Order of two Bloch levels at k = (0, 1, 0) in a face-centred orthorhombic lattice with space group Fmm2

A particle in the infinite continuum has H = −∇² + V, with

V = 2 C₁ + 0.6 C₂
C₁ = cos x cos y sin z
C₂ = cos 2x sin 2z

The coordinates are the phases bᵢ·r of the conventional cell's reciprocal basis, so ∇² = ∂x² + 0.75∂y² + 1.25∂z², with energies in units of ħ²b₁²/2m. Reciprocal vectors G = (h, j, l) have integer entries that are all even or all odd, and |G|² = h² + 0.75j² + 1.25l².

At Bloch vector k = (0, 1, 0), sector A is even under (x, y, z) → (−x, y, z), and odd under (x, −y, z). Sector B is even under (−x, y, z) and (−x, −y, z). Bound their lowest levels, E_A and E_B, and Δ = E_B − E_A.

Bounds are rounded outwards (lower ones down, upper ones up), and each term in a sum's upper bound is rounded up. Percentages and bounds on Δ come from the printed numbers.

Term by term V ≥ −(2×1 + 0.6×1) = −2.6, and subdividing the cell proves V ≥ v = −2.28.

Sector A has symmetrized waves of kinetic energy 0.75, 4.75, 5.25, …, of which three are needed.

function | kinetic energy t | mean square
f₁ = sin y | 0.75 | 1/2
f₂ = cos x sin 2y sin z | 5.25 | 1/8
f₃ = cos 2x sin y sin 2z | 9.75 | 1/8

C₁f₁ = (1/2) f₂
C₂f₁ = f₃
Vf₁ = f₂ + 0.6 f₃

So f₁ has energy θ = 0.75, and squared couplings (after normalization) w₂ = 1²/4 = 0.25 and w₃ = 0.6²/4 = 0.09. Orthogonal to f₁, H ≥ t + v ≥ 4.75 − 2.28 = 2.47. By the Schur complement, any E below 2.47 with Σ w/(t + v − E) ≤ θ − E is a lower bound. At E = 0.62 the sum is 0.25/2.35 + 0.09/6.85 ≤ 0.107 + 0.014 = 0.121, and θ − E = 0.13, so E_A ≥ 0.62. Temple's inequality, with variance Σw = 0.34 and the second level at least 2.47, gives 0.75 − 0.34/1.72 ≥ 0.55. V averages 0 in f₂, so f₁ + u f₂ has energy (0.75 + 0.5 u + 1.3125 u²)/(1 + 0.25 u²), and u = −0.22 gives E_A ≤ 0.70.

Sector B starts at t = 0.75, 2.25, 2.25, …, of which four are needed.

function | t | mean square
g₁ = cos y | 0.75 | 1/2
g₂ = cos x sin z | 2.25 | 1/4
g₃ = cos x cos 2y sin z | 5.25 | 1/8
g₄ = cos 2x cos y sin 2z | 9.75 | 1/8

C₁g₁ = (1/2) g₂ + (1/2) g₃
C₂g₁ = g₄
Vg₁ = g₂ + g₃ + 0.6 g₄

Here θ = 0.75, and w₂ = 1²/2 = 0.5, w₃ = 1²/4 = 0.25 and w₄ = 0.6²/4 = 0.09. E must stay below 2.25 − 2.28 = −0.03. At E = −0.48 the sum is 0.5/0.45 + 0.25/3.45 + 0.09/7.95 ≤ 1.112 + 0.073 + 0.012 = 1.197, and θ − E = 1.23, so E_B ≥ −0.48. Temple fails, as −0.03 ≤ θ. V averages 0 in g₂, so g₁ + u g₂ has energy (0.75 + u + 1.125 u²)/(1 + 0.5 u²), and u = −0.56 gives E_B ≤ 0.47.

So far −1.18 ≤ Δ ≤ −0.15, which already puts B lower. Now let P project on a sector's n functions of least kinetic energy, listed above or not. Ritz's upper bound ignores the rest. Schur's lower bound keeps the couplings to them, but lowers V to −2.28 among them. Aronszajn's lowers W = V + 2.28 ≥ 0 to WP(PWP)⁻¹PW, and also bounds the second level, which Temple's inequality needs.

sector | n | Ritz (upper) | Schur | Aronszajn | Temple | (upper − best lower)/splitting | time
A | 1 | 0.75 | 0.63 | 0.63 | 0.55 | 41% | 5 ms
A | 4 | 0.695 | 0.679 | 0.679 | 0.658 | 5.4% | 5 ms
A | 9 | 0.68391 | 0.68330 | 0.68332 | 0.68230 | 0.20% | 5 ms
A | 20 | 0.683453 | 0.683412 | 0.683413 | 0.683242 | 0.014% | 6 ms
A | 44 | 0.68341775 | 0.68341686 | 0.68341686 | 0.68340996 | 0.00030% | 9 ms
B | 1 | 0.75 | −0.48 | −0.30 | no bound | 356% | 5 ms
B | 3 | 0.47 | 0.34 | 0.35 | 0.19 | 41% | 5 ms
B | 8 | 0.403 | 0.384 | 0.385 | 0.326 | 6.1% | 5 ms
B | 18 | 0.38890 | 0.38832 | 0.38833 | 0.38378 | 0.19% | 6 ms
B | 40 | 0.3884018 | 0.3883919 | 0.3883920 | 0.3882644 | 0.0033% | 9 ms
B | 88 | 0.38839279 | 0.38839276 | 0.38839276 | 0.38839221 | 1.0×10⁻⁵% | 21 ms

Hence −0.29502499 ≤ Δ ≤ −0.29502407, and B is lower. Among all the levels at this k (uncertified), E_A is band 2 and E_B is band 1.

First-order perturbation theory gives Δ = 0, missing the splitting. Second order gives 0.75 − 0.25/4.5 − 0.09/9 ≈ 0.68444 for A, which is provably too high, by about 0.35% of |Δ|. For B it gives 0.75 − 0.5/1.5 − 0.25/4.5 − 0.09/9 ≈ 0.35111, which is provably too low, by about 13% of |Δ|.

Against E_B ≈ 0.38839, at n = 8 the Ritz value, 0.40228, is 0.01389 too high and the Schur bound, 0.38457, is 0.00382 too low. The omitted part of the state has mean kinetic energy 9.9 and mean potential −0.4 (uncertified), where the bound assumes −2.28. Giving every omitted function the least of their kinetic energies, 6.75, makes the Schur bound 0.37071, which multiplies its error by 4.6. Using the floor −2.6 instead makes the Schur bound 0.38372, which multiplies its error by 1.2.